Anharmonic zero-point energy of HPBr

In dimensionless normal coordinates q ∈ ℝ³, without rotational and Coriolis terms, model HPBr by H = Σωᵢ(pᵢ² + qᵢ²)/2 + V₃ + V₄ + 0.8Σqᵢ⁶, with pᵢ = −i∂ᵢ. In cm⁻¹, ω₁ = 2349 (P–H stretch), ω₂ = 834 (bend) and ω₃ = 401 (P–Br stretch), and

V₃ = −243q₁³ + 205q₁q₂² − 40q₁q₂q₃ − 19q₂³ − 24q₂²q₃ − 18q₃³,
V₄ = 32q₁⁴ − 102q₁²q₂² − 1.1q₁²q₃² + 10q₂⁴ + 3q₂²q₃² + 1.2q₃⁴.

These are the leading terms, rounded, of a fit to B3LYP/def2-TZVPP gradients, and the sextic wall is added by hand. Bound the lowest eigenvalue E. All claims are about this model, not about experiment.

Bounds, including any figure marked "at least", are rounded outwards (lower ones down, upper ones up), and the threshold for t is rounded up. Widths and percentages come from the printed numbers.

The wall is needed. Without it, the potential along q = t(1, 1, 0) is 1591.5t² − 57t³ − 60t⁴, negative beyond t = 4.70, so a wave packet moved out there has arbitrarily low energy.

The harmonic ground state has energy 1792, plus ¾(32 + 10 + 1.2) + ¼(−102 − 1.1 + 3) = 7.375 from V₄ and 4.5 from the wall. So E ≤ 1803.875. At second order, V₃'s mean slopes lower this by 262²/4698 + 28.5²/1668 + 39²/802 = 16.99, and its three-quantum states by 9.34 (6.28 from q₁³). The result, 1777.55, is no bound.

For polynomials Wᵢ(q), ‖(∂ᵢ + Wᵢ)ψ‖² ≥ 0 says that pᵢ² ≥ ∂ᵢWᵢ − Wᵢ². So E ≥ L if the potential plus Σωᵢ(∂ᵢWᵢ − Wᵢ²)/2 − L is a sum of squares. A semidefinite program finds W and a Gram matrix of size 20, which are then made exact and checked. The slack is the distance from L to the best upper bound, 1778.70, relative to the 25.2 by which the harmonic state lies above that.

terms in Wᵢ | coefficients | L | slack | time
linear | 12 | 1176.6 | 2390% | 100 ms
linear, and qᵢ², qᵢ³ | 18 | 1596.8 | 722% | 90 ms
any quadratic (without qᵢ³) | 30 | 1418.8 | 1430% | 100 ms
cubic in qᵢ and one other mode | 48 | 1764.8 | 55% | 100 ms
any cubic | 60 | 1774.9 | 15% | 200 ms

Ritz's method gives E ≤ 1787.30 with up to 2 quanta (10 states), 1778.80 with up to 4 quanta (35 states), 1778.71 with up to 6 quanta (84 states) and 1778.70 with up to 14 quanta (680 states).

The last certificate's largest terms are

W₁ ≈ 0.995q₁ − 0.101q₁² − 0.082 + 0.044q₂² − 0.024q₁q₂²
W₂ ≈ 0.992q₂ + 0.119q₁q₂ − 0.052q₁²q₂ − 0.025 − 0.022q₂q₃
W₃ ≈ 1.006q₃ − 0.068 − 0.043q₃² − 0.012q₂² − 0.011q₂

To first order, −243q₁³ calls for 3·(−243)/7047 = −0.10 as the coefficient of q₁² in W₁; the optimum has −0.10. The dual program is a relaxation: it minimizes the energy over moments of q that obey just these inequalities. The next table gives the fall in L when one Wᵢ alone is kept linear, and uncertified moments for linear W / cubic W / the best Ritz state.

mode | loss | ⟨q⟩ | ⟨q²⟩ | ⟨q⁴⟩
1 (2349) | 280 | −0.035 / 0.112 / 0.109 | 0.741 / 0.533 / 0.528 | 11.94 / 0.78 / 0.86
2 (834) | 13 | 0.107 / 0.036 / 0.035 | 1.089 / 0.509 / 0.507 | 23.79 / 0.80 / 0.77
3 (401) | 9.0 | 0.021 / 0.094 / 0.091 | 0.526 / 0.505 / 0.500 | 2.71 / 0.76 / 0.75

Of the first row's slack, the second row (one-mode terms) removes 70%, and the fourth (those and pairs of modes) 98%. For this model of HPBr, 1774.9 ≤ E ≤ 1778.70, a width of 0.21% of E. The harmonic value 1792 is too high by at least 13, and the second-order one is not excluded. With the wall raised from 0.8, the same methods give [1781.2, 1788.1] (width 6.9) at 2.4 and [1800, 1816] (width 16) at 8.

Gaps and ratios use the printed bounds unless stated. Intermediate decimals and uncertified values are each rounded from full precision, but the second-order result uses the printed terms. The final lower bound is the row 'any cubic', and needs its whole certificate, not just the terms printed.